The quadrupole polarizability of a harmonic well with a Lorentzian bump, in two dimensions

One particle moves in the 2D continuum with H = −½∇² + V and V = r²/2 + 6/(r² + 2). The positive function ψ = (1 + r²/2) exp(−r²/2) solves Hψ = Eψ with E = 3, and so is the ground state. For W = r² cos 2φ, bound α = 2⟨Wψ|(H − E)⁻¹|Wψ⟩/⟨ψ|ψ⟩ from both sides, using only averages in ψ. Bounds are rounded outwards. Widths are taken from the printed bounds; other table entries, intermediate steps and diagnostics use unrounded values.

As an exception, percentages come from the printed numbers.

The density ψ² has ⟨r²⟩ = 9/5, ⟨r⁴⟩ = 28/5 and ⟨r⁶⟩ = 24. With u = rψ′/ψ, ⟨u²r²⟩ = 12, ⟨u²r⁴⟩ = 72 and ⟨u²r⁶⟩ = 504, and by parts ⟨2urᵏ⟩ = −(k + 2)⟨rᵏ⟩. The angular factor Y = cos 2φ has mean square 1/2, and −r²∇²Y = 4Y.

For a trial response Fψ, the energy above E is ½⟨|∇F|²⟩, so Hylleraas's principle reads α ≥ ⟨4FW − |∇F|²⟩. With F = f(r)Y this is (1/2)⟨4fr² − f′² − 4f²/r²⟩. The best multiple of r² gives Kirkwood's α ≥ (1/2)×(56/5)²/(72/5) = 196/45 ≈ 4.355. Adding r⁴ gives the matrix [72/5, 336/5; 336/5, 480] and source v = (56/5, 48), so f = 35r²/39 − r⁴/39 and α ≥ (1/2)×(344/39) = 172/39 ≈ 4.4102.

From above, take any flow J that carries the induced charge, −∇·(ψ²J) = 2ψ²W. Then ⟨4FW − |∇F|²⟩ = ⟨|J|² − |J − ∇F|²⟩, so α ≤ ⟨|J|²⟩ (Thomson's principle), with no need for a gap. For J = aY r̂ + br∇Y, any a(r) fixes 4b = 2r³ + ra′ + (1 + 2u)a, and α ≤ (1/2)⟨a² + 4b²⟩. A purely angular flow gives α ≤ (1/2)⟨r⁶⟩ = 12. For a = cr, the bound is (1/8)[96 − 2×(224/5)c + Bc²], with B = 4×12 − 8×(9/5) = 168/5. At c = 4/3 it is α ≤ 68/15 ≈ 4.534. Two terms have B = [168/5, 768/5; 768/5, 960] and the source 4v, so a = 220r/141 − 7r³/141 and α ≤ 628/141 ≈ 4.4540.

With n terms on each side (powers 2, 4, 6, 8, … in f, and one lower in a):
n | ms | α ≥ | α ≤ | width/α
1 | 2 | 4.35 | 4.54 | 4.3%
2 | 4 | 4.410 | 4.454 | 0.99%
3 | 13 | 4.419 | 4.434 | 0.34%
4 | 20 | 4.4218 | 4.4267 | 0.11%
6 | 48 | 4.42264 | 4.42344 | 0.018%
8 | 78 | 4.42273 | 4.42290 | 0.0038%
12 | 220 | 4.422747 | 4.422758 | 0.00025%

Before rounding, the width is exactly ⟨|J − ∇F|²⟩. The flow accounts for 62% of it at n = 1 and 71% at n = 2. Kirkwood's value, 196/45, is 1.5% too low. Read backwards with the last row, Unsöld's α ≤ 2⟨W²⟩/Δ limits the gap Δ from E to this channel's spectrum to at most 1.267.